An electron in a hard sphere with a rhombic field and an electric field

In atomic units and without spin, H = ½p² + 5(x² − y²) + 10z in the continuum ball r < 1, with ψ = 0 at its wall. Enclose E, the lowest level with L_z ≡ 0 mod 2 and even parity in y. Levels are counted within that sector.

Bounds are rounded outwards (lower ones and floors down, upper ones up). Gaps come from the printed numbers.

Split off U = 5(x² − y²) + 10z, which is at least −5 − 10 = −15 in the ball. The rest separates, and local energies bound its first levels:
level | orbital (m) | at least | with U = −15
1 | 1s | 4.93 | −10.07
2 | 2p (0) | 10.09 | −4.91
3 | 3d (0) | 16.60 | 1.60
4 | 3d (2) | 16.60 | 1.60
5 | 2s | 19.73 | 4.73
6 | 4f (0) | 24.41 | 9.41
7 | 4f (2) | 24.41 | 9.41
8 | 3p (0) | 29.83 | 14.83

Try f = (1 − r)Y(0, 0), where Y(ℓ, m) are normalized spherical harmonics with Condon–Shortley signs, taken real and going as cos mφ.
  (x² − y²)Y(0, 0) = r²[(2√15/15)Y(2, 2)], and ⟨r²⟩ = 2/7.
  zY(0, 0) = r[(√3/3)Y(1, 0)], and ⟨r⟩ = 1/2.
With ⟨½p²⟩ = 5, E ≤ 5, and the variance is 15.32. Temple's bound E ≥ ⟨H⟩ − variance/(ρ − ⟨H⟩) needs a floor ρ under level 2 but above ⟨H⟩, and −4.91 is too low.

To raise it, replace U by sU − 15(1 − s), so that every level rises with s. A floor ρ for one level then stays valid at larger s. There, each negative root of (H − ρ)v = μ(H − ρ)²v in a basis gives a floor ρ + 1/μ for one of the levels below (Lehmann). With 308 polynomials, and each s chosen beforehand from their Ritz values:
s | floor used | new floors, from level 1 | seconds, given the matrices
0.3 | 14.83 for level 8 | −5.74, −0.42, 5.83, 6.28, 9.21, 13.64, 14.15 | 0.03
0.55 | 13.64 for level 6 | −2.37, 3.30, 9.27, 10.11, 12.90 | 0.03
0.7 | 12.90 for level 5 | −0.43, 5.51, 11.30, 12.39 | 0.03
0.75 | 12.39 for level 4 | 0.20, 6.24, 11.97 | 0.03
1 | 11.97 for level 3 | 3.26, 9.84 | 0.03
With ρ = 9.84 as the floor for level 2, the single function f gives E ≥ 5.000 − 15.32/4.84 ≥ 1.8. Two orthogonal functions, each normalized, do better:
function | row of H | row of H² | coefficient
(1 − r)Y(0, 0) | 5.00, 3.09 | 40.32, 48.61 | 5
r(1 − r)Y(1, 0) | 3.09, 10.50 | 48.61, 165.61 | −1
That mixture has ⟨H⟩ ≈ 104.6/26 ≈ 4.02, ⟨H²⟩ ≈ 687.51/26 ≈ 26.44 and variance 10.3, so 2.2 ≤ E ≤ 4.1.

Lehmann's lower bound is Temple's for the best mixture. Here it and Ritz's upper bound use polynomials in r, x, y and z that vanish at the wall, and Δ ≈ 6.59 is the distance to level 2.
degree | functions | Lehmann from 9.84 | Ritz | gap/Δ | seconds, given the matrices
1 | 1 | 1.8 | 5.1 | 0.50 | 0.003
2 | 3 | 2.2 | 3.6 | 0.21 | 0.003
3 | 7 | 3.16 | 3.33 | 0.026 | 0.003
4 | 13 | 3.247 | 3.267 | 0.0030 | 0.003
5 | 22 | 3.2597 | 3.2619 | 3.3e-4 | 0.004
7 | 50 | 3.261463 | 3.261490 | 4.1e-6 | 0.004
9 | 95 | 3.261488610 | 3.261488675 | 9.9e-9 | 0.009
The first floor, −4.91, is below E itself.

The best function has ⟨x² − y²⟩ ≈ −0.0201 (f has 0) and ⟨z⟩ ≈ −0.293 (f has 0), and its largest weights are 0.7703 on Y(0, 0), 0.2128 on Y(1, 0), 0.0126 on Y(2, 0), 0.0034 on Y(2, 2) and 5.2e-4 on Y(3, 2) (uncertified).

Scaling the applied fields:
factor | steps in s | level 2's floor before | after | lower | upper
0.1 | 1 | 8.59 | 10.09 | 4.9160 | 4.9161
0.3 | 1 | 5.59 | 10.08 | 4.7676 | 4.7677
0.7 | 3 | −0.41 | 10.01 | 4.0701 | 4.0702
1 | 5 | −4.91 | 9.84 | 3.2614 | 3.2615
1.3 | 6 | −9.41 | 9.54 | 2.2676 | 2.2677